Ground-state bootstrap of a chain of double wells

On the whole of ℝ³, with ħ = 1, H = ½(p_x² + p_y² + p_z²) + V and
  V = −(x² + y² + z²) + (x⁴ + y⁴ + z⁴) + (x²y² + y²z²).
Bound the ground energy E₀ on both sides.

Bounds, including derived ones, are rounded outwards (lower ones down, upper ones up). Widths and growth factors come from the printed numbers, and keep two significant digits.

Expanded, V = x⁴ + x²y² + y⁴ + y²z² + z⁴ − x² − y² − z². The ground state is invariant under z → −z, y → −y, x → −x and (x, z) → (z, x). The partial derivatives of V are
  V_x = 4x³ + 2xy² − 2x
  V_y = 2x²y + 4y³ + 2yz² − 2y
  V_z = 2y²z + 4z³ − 2z
Stationarity, ⟨[H, O]⟩ = 0, gives
  O = xp_x: ⟨p_x²⟩ = 4⟨x⁴⟩ + 2⟨x²y²⟩ − 2⟨x²⟩
  O = yp_y: ⟨p_y²⟩ = 2⟨x²y²⟩ + 4⟨y⁴⟩ + 2⟨y²z²⟩ − 2⟨y²⟩
So E₀ = ⟨ε⟩, with ε = 3x⁴ + 3x²y² + 3y⁴ + 3y²z² + 3z⁴ − 2x² − 2y² − 2z².

Every state has ⟨O†O⟩ ≥ 0, and the ground state also has ⟨O†[H, O]⟩ ≥ 0, as O cannot lower its energy. For O = ∂_x + W, with a polynomial W, these are ⟨P⟩ ≥ 0 and ⟨N⟩ ≥ 0, where
  P = xV_x + W² − W_x, N = ½V_xx − 2WV_x + 0.5|∇W|², and likewise in the other variables.

From below:
  O = ∂_x + 0.9x: P₁ = 4x⁴ + 2x²y² − 1.19x² − 0.9
  O = ∂_y + 1.3y: P₂ = 2x²y² + 4y⁴ + 2y²z² − 0.31y² − 1.3
  O = ∂_z + 0.9z: P₃ = 2y²z² + 4z⁴ − 1.19z² − 0.9
  ε − 0.5P₁ − 0.5P₂ − 0.5P₃ = x⁴ + x²y² + y⁴ + y²z² + z⁴ − 1.405x² − 1.845y² − 1.405z² + 1.55
This equals 0.44 + vᵀGv, where the positive pivots of G's Gaussian elimination show that it is a sum of squares:
  v = (z², y², x², 1), G = [1, 0.5, 0, −0.7025; 0.5, 1, 0.5, −0.9225; 0, 0.5, 1, −0.7025; −0.7025, −0.9225, −0.7025, 1.11], pivots ≈ 1.0, 0.75, 0.67, 0.026
Hence E₀ ≥ 0.44.

From above:
  O = ∂_x + 2.8x: N₄ = −22.4x⁴ − 11.2x²y² + 17.2x² + y² + 2.92
  O = ∂_y + 2.5y: N₅ = −10x²y² − 20y⁴ − 10y²z² + x² + 16y² + z² + 2.125
  O = ∂_z + 2.8z: N₆ = −11.2y²z² − 22.4z⁴ + y² + 17.2z² + 2.92
  −ε − 0.15N₄ − 0.18N₅ − 0.15N₆ = 0.36x⁴ + 0.48x²y² + 0.6y⁴ + 0.48y²z² + 0.36z⁴ − 0.76x² − 1.18y² − 0.76z² − 1.2585
This equals −2.1 + vᵀGv:
  v = (z², y², x², 1), G = [0.36, 0.24, 0, −0.38; 0.24, 0.6, 0.24, −0.59; 0, 0.24, 0.36, −0.38; −0.38, −0.59, −0.38, 0.8415], pivots ≈ 0.36, 0.44, 0.23, 0.014
Hence E₀ ≤ 2.1.

Give weight 1 to x, y and z and weight 2 to each momentum. Both conditions, for all O up to a total weight, and stationarity, for products of two such O, form a semidefinite program in the moments. Its least and greatest ⟨H⟩ bound E₀, and its duals are checked exactly. The width between the bounds is relative to the zero-point energy, E₀ − min V ≈ 1.76.

constraints | free moments | lower | upper | width | seconds
⟨V⟩ with position moments only | 6 | −0.5001 | none | — | 0.05
weight 2, without ⟨O†[H, O]⟩ ≥ 0 | 6 | 0.46 | none | — | 0.07
weight 2 (13 operators) | 6 | 0.46 | 2.08 | 0.92 | 0.1
weight 3 (32 operators) | 14 | 1.241 | 1.42 | 0.10 | 0.2
weight 4 (71 operators) | 27 | 1.25539 | 1.2602 | 0.0027 | 0.5
weight 5 (140 operators) | 49 | 1.25550175 | 1.255516 | 8.1×10⁻⁶ | 1
weight 6 (259 operators) | 81 | 1.25550241 | 1.25550255 | 8.0×10⁻⁸ | 5

Trial states give E₀ ≤ 1.2631 (Hartree product) and E₀ ≤ 1.25550244 (24 oscillator states a variable). The bootstrap's upper bound passes the first at weight 4.

With constraints left out at weight 4, each bound's distance from the opposite end of the best interval, [1.25550241, 1.25550244], grows by the factor in brackets:

restriction | lower | upper
momenta appear in no product | 1.227 (×250) | 2.08 (×180)
no product of two momenta | 1.25461 (×7.9) | 1.2605 (×1.1)
no O above weight 2 mixes variables | 1.235 (×180) | 1.326 (×15)
⟨O†[H, O]⟩ ≥ 0 only to weight 3, stationarity kept | 1.241 (×130) | 1.42 (×35)
no O of weight 4 acts on y | 1.2509 (×41) | 1.337 (×17)

The same constraints bound other means. The further columns are uncertified.

mean of | certified at weight 4 | a loose optimum at weight 2, without ⟨O†[H, O]⟩ ≥ 0 | Hartree product state
x² | [0.3450, 0.3486] | 0.5294 | 0.35
y² | [0.3122, 0.3150] | 0.39 | 0.31
x²y² | [0.1006, 0.1026] | 0.21 | 0.11
x²z² | [0.1190, 0.1232] | 0.28 | 0.12
x⁴ | [0.3115, 0.3136] | 0.2802 | 0.31
p_x² | [0.7591, 0.7615] | 0.47 | 0.76

The loose optimum has ⟨x⁴⟩/⟨x²⟩² = 1.00, as if |x| took a single value, while the true ratio is in [2.563, 2.635]. The covariance of x² and y² is in [−0.0093, −0.0051], so they are anticorrelated. O = x − 0.1x³ − 0.05xy² has zero mean, ⟨O[H, O]⟩ ≤ 0.3973 and ⟨O²⟩ ≥ 0.2777, so E₁ − E₀ ≤ 1.431 (diagonalization gives 1.411).